Bound states of a waveguide junction with three leads

· · · · A · · · ·
· · B · C D E · ↑
F G H I J K L M N
↓ · O P Q · R · ↓
· · · S · · · · ·

The lettered columns are 3, 5, 3, 5, 3, 4, 3, 5 and 5 wide, and the rows, from the top, 5, 4, 4, 5 and 5 high. Each arrow continues its row or column to infinity. With hard walls, bound the eigenvalues λₙ of −∇² below the continuum.

Bounds are rounded outwards (lower ones down, upper ones up). Gaps and binding energies come from the printed numbers.

The leads are 3 and 5 wide, so the continuum's edge is π²/25 = 0.3947842. Hersch's method gives each shared border its own number p, and adds p∫ψ² over that border to the energy on one side and −p∫ψ² on the other, which changes nothing in total. Each piece then separates into intervals with these Robin coefficients at their ends (∞ at walls), and λ₁ is at least the lowest piece's level. The table gives each interval's two coefficients and its ground state, with rounded constants and coordinates measured within the piece, and adds up the exact levels, each rounded down.

piece | x ends: ground state | y ends: ground state | level ≥
A | (∞, ∞): sin(πx/3) | (−0.97, ∞): sinh(0.970(5−y)) | 1.096 − 0.941 = 0.155
B | (∞, ∞): sin(πx/3) | (−0.97, ∞): sinh(0.969(4−y)) | 1.096 − 0.940 = 0.156
C | (∞, 0): sin(πx/6) | (−0.37, 0.97): sinh(0.349(4−y) + 0.38) | 0.274 − 0.123 = 0.151
D | (0, 0.29): cos(0.227x) | (−0.1, ∞): sin(0.316(4−y)) | 0.051 + 0.099 = 0.150
E | (−0.29, ∞): sin(0.205(3−x)) | (−0.08, ∞): sin(0.334(4−y)) | 0.042 + 0.111 = 0.153
F | (∞, −0.56): sinh(0.510x) | (0.97, ∞): sin(0.640(4−y)) | −0.260 + 0.409 = 0.149
G | (0.56, −0.68): cosh(0.680x + 1.2) | (∞, ∞): sin(πy/4) | −0.463 + 0.616 = 0.153
H | (0.68, −0.13): sin(0.246x + 0.35) | (−0.02, 0.97): sin(0.301(4−y) + 0.30) | 0.060 + 0.090 = 0.150
I | (0.13, 0): cos(0.146(5−x)) | (−0.05, ∞): sin(0.358(4−y)) | 0.021 + 0.128 = 0.149
J | (0, 0.22): cos(0.244x) | (0.1, 0.37): cos(0.302y − 0.32) | 0.059 + 0.091 = 0.150
K | (−0.22, 0.19): cosh(0.226(4−x) + 1.2) | (∞, 0.1): sin(0.448y) | −0.052 + 0.200 = 0.148
L | (−0.19, 0.68): sin(0.151(3−x) + 0.22) | (0.97, 0.08): sin(0.359y + 0.35) | 0.022 + 0.128 = 0.150
M | (−0.68, 0.25): cosh(0.681(5−x) + 0.39) | (∞, ∞): sin(πy/4) | −0.464 + 0.616 = 0.152
N | (−0.25, ∞): sinh(0.178(5−x)) | (0.49, 0.49): cos(0.427y − 0.85) | −0.032 + 0.182 = 0.150
O | (∞, −0.29): sin(0.205x) | (∞, 0.02): sin(0.326y) | 0.042 + 0.106 = 0.148
P | (0.29, 0.23): cos(0.291x − 0.78) | (0.5, 0.05): sin(0.257y + 0.48) | 0.084 + 0.066 = 0.150
Q | (−0.23, ∞): sin(0.312(3−x)) | (∞, −0.1): sin(0.233y) | 0.097 + 0.054 = 0.151
R | (∞, ∞): sin(πx/3) | (∞, −0.97): sinh(0.970y) | 1.096 − 0.941 = 0.155
S | (∞, ∞): sin(πx/5) | (∞, −0.5): sinh(0.493y) | 0.394 − 0.243 = 0.151

The lead at F, with p = −0.97, has π²/9 − 0.97² ≥ 0.155 and the leads at N, with p = −0.49, have π²/25 − 0.49² ≥ 0.154. So λ₁ ≥ 0.148.

Cutting off a lead 1.5 widths down with a Robin wall of coefficient κ leaves a tail that costs at least its threshold minus κ². So λₙ is at least the smaller of that and the cut region's n-th level, which finite elements bound by Lehmann–Goerisch. The same functions, with tails that decay at the rate κ, give upper bounds. Binding is the edge minus the upper bound.

n | widest lead's κ | lower | upper | binding/edge | gap/binding
1 | 0.4761 | 0.168060 | 0.168063 | 57.4% | 0.0013%
2 | 0.4049 | 0.230764 | 0.230767 | 41.5% | 0.0018%
3 | 0.1925 | 0.357683 | 0.357692 | 9.40% | 0.024%
4 | 0.109 | 0.382876 | 0.382892 | 3.01% | 0.13%

Neumann cuts at the arrows' tails (Robin ones in narrower leads) leave level 5 at or above 0.4084, so exactly four levels lie below the edge. The maps give the trial probabilities in percent (uncertified), with the sign of ψ, or ± where both signs matter.

n = 1, with under 1% in the leads:
 ·  ·  ·  · <1  ·  ·  ·  ·
 ·  · <1  ·  1  2 <1  ·  ·
<1 <1  4 23  8  3 <1 <1 <1
 ·  ·  6 44  7  · <1  ·  ·
 ·  ·  ·  2  ·  ·  ·  ·  ·

n = 2, with under 1% in the leads:
  ·   ·   ·   ·  <1   ·   ·   ·   ·
  ·   ·  <1   ·  +7 +27  +6   ·   ·
 <1  <1  −1  ±2  +8 +30 +10  +1  <1
  ·   ·  −2  −6  <1   ·  <1   ·   ·
  ·   ·   ·  <1   ·   ·   ·   ·   ·

n = 3, with 45% in the leads:
  ·   ·   ·   ·  <1   ·   ·   ·   ·
  ·   ·  <1   ·  <1  <1  <1   ·   ·
 <1  <1  <1  <1  <1  <1  <1  +5 +50
  ·   ·  <1  <1  <1   ·  <1   ·   ·
  ·   ·   ·  <1   ·   ·   ·   ·   ·

n = 4, with under 1% in the leads:
  ·   ·   ·   ·  <1   ·   ·   ·   ·
  ·   ·  <1   ·  +1  −3  −4   ·   ·
 <1  −2 −16 ±12 +17  ±4  −7  −1  <1
  ·   · −10 ±13 +10   ·  <1   ·   ·
  ·   ·   ·  <1   ·   ·   ·   ·   ·